Barta and Temple with polynomials for a Coulomb-plus-linear potential in a ball

(a) A particle in the unit ball, with ψ = 0 on the boundary, has H = −∇² + V with V = −2/r − 8r (ħ²/2m = 1). E₀ is its lowest energy. Enclose E₀.
(b) As in (a), with V = −4/r − 8r.
(c) As in (a), with V = −6/r − 8r.

Bounds are rounded outwards (lower ones down, upper ones up), the second level without V is rounded down, and energy variances are rounded up. Gaps and percentages come from the rounded numbers as printed.

(a) The ground state has no node, so work among radial states. Here ∇²ψ = ψ″ + 2ψ′/r, with weight r².

If ψ > 0 inside, Barta's inequality gives E₀ ≥ inf U, where U = Hψ/ψ.

For ψ = (1 − r)(1 − r/5) = 1 − 6r/5 + r²/5, Hψ = 2/(5r) + 6/5 − 42r/5 + 48r²/5 − 8r³/5, and
  r(5 − r)(1 − r)(U + 1/4) = 2 + 29r/4 − 87r²/2 + 193r³/4 − 8r⁴ = r(r − 3/5)²(773/20 − 8r) + (144/25)(r − 7/12)² + 1/25 + 7r/125 ≥ 0
so E₀ ≥ −1/4 = −0.25.

For ψ = (1 − r)(1 − r²/4) = 1 − r − r²/4 + r³/4, Hψ = 7/2 − 21r/2 + 15r²/2 + 2r³ − 2r⁴, and
  (2 − r)(1 − r)(2 + r)(U − 1/12) = 41/3 − 125r/3 + 361r²/12 + 95r³/12 − 8r⁴ = (r − 2/3)²[(1 − r)(43/4 + 8r) + 135/8] + (169/72)(r − 10/13)² ≥ 0
so E₀ ≥ 1/12 > 0.083.

Without V the second level of this sector is 4π² > 39. As for hydrogen, −(1/5)∇² − 2/r ≥ −1²/(1/5) = −5, which leaves 4/5 of the kinetic energy. As
  V + 2/r + 8 = 8 − 8r = 8(1 − r) ≥ 0
H's second level is E₁ ≥ 156/5 − 5 − 8 > 18 = ρ. If E₁ ≥ ρ, then (H − E₀)(H − ρ) ≥ 0, so a state of mean energy η < ρ and variance σ² gives Temple's bounds η − σ²/(ρ − η) ≤ E₀ ≤ η.

For ψ = 1 − r − r²/4 + r³/4, (H − 1)ψ = 5/2 − 19r/2 + 31r²/4 + 7r³/4 − 2r⁴. Averaging over the normalized measure, ⟨rⁿ⟩ = 3/(n + 3). Then
  ‖ψ‖² = ⟨1 − 2r + r²/2 + r³ − 7r⁴/16 − r⁵/8 + r⁶/16⟩ = 1 − 3/2 + 3/10 + 1/2 − 3/16 − 3/64 + 1/48 = 83/960
  (ψ, (H − 1)ψ) = ⟨5/2 − 12r + 133r²/8 − 3r³ − 129r⁴/16 + 7r⁵/2 + 15r⁶/16 − r⁷/2⟩ = 5/2 − 9 + 399/40 − 3/2 − 387/112 + 21/16 + 5/16 − 3/20 = −3/560
  ‖(H − 1)ψ‖² = ⟨25/4 − 95r/2 + 129r² − 277r³/2 + 269r⁴/16 + 521r⁵/8 − 447r⁶/16 − 7r⁷ + 4r⁸⟩ = 25/4 − 285/8 + 387/5 − 277/4 + 807/112 + 1563/64 − 149/16 − 21/10 + 12/11 = 1987/24640
so η = 1 + (−3/560)/(83/960) = 545/581 and σ² = (1987/24640)/(83/960) − (36/581)² < 0.929. Thus E₀ ≥ 545/581 − 0.929/(18 − 545/581) > 0.883.

So 0.883 ≤ E₀ ≤ 0.939, a gap of 0.56% of the kinetic energy (9.95). Numerically (uncertified) E₀ ≈ 0.9253. On the same scale the lower bounds −0.250, 0.083 and 0.883 miss it by 12%, 8.5% and 0.43%, and the upper by 0.14%.

(b) For ψ = (1 − r)(1 − r + r²/2) = 1 − 2r + 3r²/2 − r³/2, Hψ = −1 − 8r + 18r² − 12r³ + 4r⁴, and
  (1 − r)(2 − 2r + r²)(U + 37/6) = 31/3 − 122r/3 + 109r²/2 − 181r³/6 + 8r⁴ = (r − 5/8)²[(1 − r)(73/6 − 8r) + 14] + (43/384 − 31r/384) ≥ 0
so E₀ ≥ −37/6 > −6.167.

As for hydrogen, −(1/3)∇² − 4/r ≥ −2²/(1/3) = −12, which leaves 2/3 of the kinetic energy. As
  V + 4/r + 8 = 8 − 8r = 8(1 − r) ≥ 0
H's second level is E₁ ≥ 26 − 12 − 8 = 6 = ρ.

For ψ = 1 − 7r/4 + r² − r³/4, (H + 5)ψ = −1/(2r) + 6 − 71r/4 + 20r² − 37r³/4 + 2r⁴. Averaging over the normalized measure, ⟨rⁿ⟩ = 3/(n + 3). Then
  ‖ψ‖² = ⟨1 − 7r/2 + 81r²/16 − 4r³ + 15r⁴/8 − r⁵/2 + r⁶/16⟩ = 1 − 21/8 + 243/80 − 2 + 45/56 − 3/16 + 1/48 = 83/1680
  (ψ, (H + 5)ψ) = ⟨−1/(2r) + 55/8 − 115r/4 + 915r²/16 − 127r³/2 + 341r⁴/8 − 71r⁵/4 + 69r⁶/16 − r⁷/2⟩ = −3/4 + 55/8 − 345/16 + 549/16 − 127/4 + 1023/56 − 213/32 + 23/16 − 3/20 = 27/1120
  ‖(H + 5)ψ‖² = ⟨1/(4r²) − 6/r + 215/4 − 233r + 9029r²/16 − 823r³ + 6019r⁴/8 − 441r⁵ + 2649r⁶/16 − 37r⁷ + 4r⁸⟩ = 3/4 − 9 + 215/4 − 699/4 + 27087/80 − 823/2 + 18057/56 − 1323/8 + 883/16 − 111/10 + 12/11 = 269/3080
so η = −5 + (27/1120)/(83/1680) = −749/166 and σ² = (269/3080)/(83/1680) − (81/166)² < 1.53. Thus E₀ ≥ −749/166 − 1.53/(6 + 749/166) > −4.658.

So −4.658 ≤ E₀ ≤ −4.512, a gap of 1.4% of the kinetic energy (10.7). Numerically (uncertified) E₀ ≈ −4.5169. On the same scale the lower bounds −6.167 and −4.658 miss it by 15% and 1.3%, and the upper by 0.046%.

(c) For ψ = (1 − r)(1 − 2r + 2r²) = 1 − 3r + 4r² − 2r³, Hψ = −6 − 8r + 36r² − 32r³ + 16r⁴, and
  (1 − r)(1 − 2r + 2r²)(U + 17) = 11 − 59r + 104r² − 66r³ + 16r⁴ = (r − 1/2)²(1 − r)(34 − 16r) + 16(r − 25/64)² + 15/256 ≥ 0
so E₀ ≥ −17.

As for hydrogen, −(1/2)∇² − 6/r ≥ −3²/(1/2) = −18, which leaves 1/2 of the kinetic energy. As
  V + 6/r + 8 = 8 − 8r = 8(1 − r) ≥ 0
H's second level is E₁ ≥ 39/2 − 18 − 8 > −7 = ρ.

For ψ = 1 − 5r/2 + 7r²/3 − 5r³/6, (H + 11)ψ = −1/r + 12 − 79r/2 + 152r²/3 − 167r³/6 + 20r⁴/3. Averaging over the normalized measure, ⟨rⁿ⟩ = 3/(n + 3). Then
  ‖ψ‖² = ⟨1 − 5r + 131r²/12 − 40r³/3 + 173r⁴/18 − 35r⁵/9 + 25r⁶/36⟩ = 1 − 15/4 + 131/20 − 20/3 + 173/42 − 35/24 + 25/108 = 193/7560
  (ψ, (H + 11)ψ) = ⟨−1/r + 29/2 − 431r/6 + 713r²/4 − 770r³/3 + 4093r⁴/18 − 743r⁵/6 + 155r⁶/4 − 50r⁷/9⟩ = −3/2 + 29/2 − 431/8 + 2139/20 − 385/3 + 4093/42 − 743/16 + 155/12 − 5/3 = 11/1680
  ‖(H + 11)ψ‖² = ⟨1/r² − 24/r + 223 − 3148r/3 + 33983r²/12 − 4684r³ + 88667r⁴/18 − 30124r⁵/9 + 5801r⁶/4 − 3340r⁷/9 + 400r⁸/9⟩ = 3 − 36 + 223 − 787 + 33983/20 − 2342 + 88667/42 − 7531/6 + 5801/12 − 334/3 + 400/33 = 709/2310
so η = −11 + (11/1680)/(193/7560) = −4147/386 and σ² = (709/2310)/(193/7560) − (99/386)² < 12. Thus E₀ ≥ −4147/386 − 12/(−7 + 4147/386) > −13.95.

So −13.95 ≤ E₀ ≤ −10.74, a gap of 25% of the kinetic energy (12.8). Numerically (uncertified) E₀ ≈ −10.783. On the same scale the lower bounds −17.00 and −13.95 miss it by 49% and 25%, and the upper by 0.34%.